A one-dimensional cluster A₃BC with contact forces

The real line holds three bosons A of mass 4, one particle B of mass 9 and a fixed centre C. H = Σpᵢ²/2mᵢ + Σgᵢⱼδ(xᵢ − xⱼ) over ten pairs (ħ = 1), where g(AA) = −1, g(AB) = −4, g(AC) = −1 and g(BC) = −4. Is A₃BC stable, and where is the bottom E of its spectrum?

Decimal bounds, including those on the margin of stability, are rounded outwards (lower ones down, upper ones up). Percentages come from the printed bounds.

A pair of reduced mass μ has the cusp exp(−κ|x|), with κ = −μg: κ(AA) = 1 × 2 = 2, κ(AB) = 4 × 36/13 = 144/13, κ(AC) = 1 × 4 = 4 and κ(BC) = 4 × 9 = 36. So A₂ is bound at −½ × 2 × 1 = −1, AB is bound at −½ × 144/13 × 4 = −288/13, AC is bound at −½ × 4 × 1 = −2 and BC is bound at −½ × 36 × 4 = −72.

Share each particle's kinetic energy equally among its attractive pairs (four for A, four for B), which then have reduced masses μ(AA) = 8, μ(AB) = 144/13, μ(AC) = 16 and μ(BC) = 36. That gives E ≥ −Σμg²/2 = −7668/13 ≥ −589.8462.

Barta: E is at least the least Hψ/ψ of any positive ψ. The product ψ of the ten cusps cancels every δ, and decays in each gap at the rate a = Σκ of the pairs spanning it. With vᵢ = −∂ᵢ ln ψ/mᵢ, the ten orderings up to reflection have
ordering | a | v | Hψ/ψ = −Σ½mv² | probability
AAABC | 248/13, 444/13, 588/13, 48 | −62/13, −49/13, −36/13, −4/13, 0 | −15154/169 | 0.1197
AAACB | 248/13, 444/13, 588/13, 900/13 | −62/13, −49/13, −36/13, 0, 100/13 | −60082/169 | 0.0830
AABAC | 248/13, 444/13, 768/13, 48 | −62/13, −49/13, −36/13, 36/13, 0 | −20914/169 | 0.0917
AABCA | 248/13, 444/13, 768/13, 248/13 | −62/13, −49/13, −36/13, 0, 62/13 | −26010/169 | 0.2306
AACAB | 248/13, 444/13, 860/13, 900/13 | −62/13, −49/13, 0, −10/13, 100/13 | −57690/169 | 0.0568
AACBA | 248/13, 444/13, 860/13, 248/13 | −62/13, −49/13, 0, 68/13, 62/13 | −40986/169 | 0.2060
ABAAC | 248/13, 860/13, 768/13, 48 | −62/13, −68/13, 23/13, 36/13, 0 | −32146/169 | 0.0473
ABACA | 248/13, 860/13, 768/13, 248/13 | −62/13, −68/13, 23/13, 0, 62/13 | −37242/169 | 0.1191
ACAAB | 248/13, 768/13, 860/13, 900/13 | −62/13, 0, −23/13, −10/13, 100/13 | −53946/169 | 0.0328
BAAAC | 900/13, 860/13, 768/13, 48 | −100/13, 10/13, 23/13, 36/13, 0 | −48850/169 | 0.0130
The least value, in AAACB, proves E ≥ −60082/169 ≥ −355.5148. The probabilities go as 1/Πa, and averaging with their unrounded values gives E ≤ −205.8946.

The v need not be a gradient. Squaring ∂ᵢ + mᵢvᵢ proves E ≥ −max Σ½mv² whenever the separation speeds of two neighbours, before and after their exchange, add up to at least −2g: 2 for AA, 8 for AB, 2 for AC and 8 for BC. The centre C keeps v = 0. The optimum rounds to this, with v reversed and negated in mirror images.
ordering | v | Σ½mv²
AAABC | −6.55, −5.55, −4.55, −2.64, 0 | 220.1782
AAACB | −4.8, −3.8, −2.8, 0, 5.36 | 219.9232
AABAC | −6.57, −5.57, −3.67, 2.42, 0 | 220.70245
AABCA | −6.05, −5.05, −3.55, 0, 4.42 | 219.99405
AACAB | −4.14, −3.14, 0, −0.8, 6.06 | 220.5346
AACBA | −4.61, −3.61, 0, 4.45, 5.59 | 220.17585
ABAAC | −6.72, −5.19, 0.91, 1.91, 0 | 220.48165
ABACA | −6.21, −4.89, 1.61, 0, 3.91 | 220.49305
ACAAB | −3.57, 0, −1.14, −0.14, 6.54 | 220.6004
BAAAC | −6.9, −0.43, 0.57, 1.57, 0 | 220.1944
In AACBA, for instance, AA has 2 × 1 = 2, AC has 3.61 − 1.61 = 2 with ACABA, CB has 4.45 + 3.55 = 8 with AABCA and BA has 1.14 + 6.86 = 8 with AACAB. Hence E ≥ −220.70245.

For an upper bound, let the rate in a gap depend freely on the two groups that it separates: a = 20.3 for A–A₂BC, 60.6 for B–A₃C, 60.7 for C–A₃B, 36.7 for A₂–ABC, 64.6 for AB–A₂C, 64.6 for AC–A₂B and 49.2 for BC–A₃.
ordering | probability, rounded to sum to 1 | v | Σ½mv² | contacts Σga
AAABC | 0.0963 | −5.075, −4.1, −3.125, −23/18, 0 | 112.0 | −20.3 − 36.7 − 196.8 − 242.8 = −496.6
AAACB | 0.0964 | −5.075, −4.1, −3.125, 0, 101/15 | 308.7 | −20.3 − 36.7 − 49.2 − 242.4 = −348.6
AABAC | 0.0733 | −5.075, −4.1, −3.1, 0.975, 0 | 130.3 | −20.3 − 146.8 − 258.4 − 60.7 = −486.2
AABCA | 0.2193 | −5.075, −4.1, −3.1, 0, 5.075 | 179.9 | −20.3 − 146.8 − 258.4 − 20.3 = −445.8
AACAB | 0.0734 | −5.075, −4.1, 0, 1, 101/15 | 291.2 | −20.3 − 36.7 − 64.6 − 242.4 = −364
AACBA | 0.2193 | −5.075, −4.1, 0, 443/90, 5.075 | 245.7 | −20.3 − 36.7 − 258.4 − 81.2 = −396.6
ABAAC | 0.0417 | −5.075, −443/90, 0, 0.975, 0 | 162.4 | −81.2 − 258.4 − 64.6 − 60.7 = −464.9
ABACA | 0.1246 | −5.075, −443/90, 0, 0, 5.075 | 212.0 | −81.2 − 258.4 − 64.6 − 20.3 = −424.5
ACAAB | 0.0417 | −5.075, 0, 0, 1, 101/15 | 257.5 | −20.3 − 64.6 − 64.6 − 242.4 = −391.9
BAAAC | 0.0140 | −101/15, −1, 0, 0.975, 0 | 207.9 | −242.4 − 64.6 − 64.6 − 60.7 = −432.3
The unrounded entries give E ≤ −211.5431, and sums of 3, 8 and 24 such functions, with identical particles told apart and then symmetrized, give −212.9180, −214.4900 and −215.4800 (4.0 s).

Against E ≤ −215.4800, relative gaps are 174% for shared kinetic energy, 65% for Barta and 2.2% for the unrounded v, whose bound is −220.2475 (30 ms). Uncertified, the optimum's multipliers (and the trial state) give probability 0.245 (0.235) to AACBA, 0.200 (0.215) to AABCA and 0.129 (0.126) to ABACA, the trial state's three likeliest orderings, while ⟨δ⟩ is 10.05 (10.07) for AA, 16.60 (15.95) for AB, 15.01 (15.32) for AC and 41.53 (40.52) for BC.

The same bound on the fragments gives thresholds of at least −161.0989 for A + A₂BC, at least −113.0432 for A₂ + ABC, at least −89.9722 for C + A₃B, −76 for BC + A₃, at least −53.8428 for AC + A₂B, at least −28.9139 for AB + A₂C and at least −15.2990 for B + A₃C. So A₃BC is stable, by at least 54.3811, or about 25% of |E|.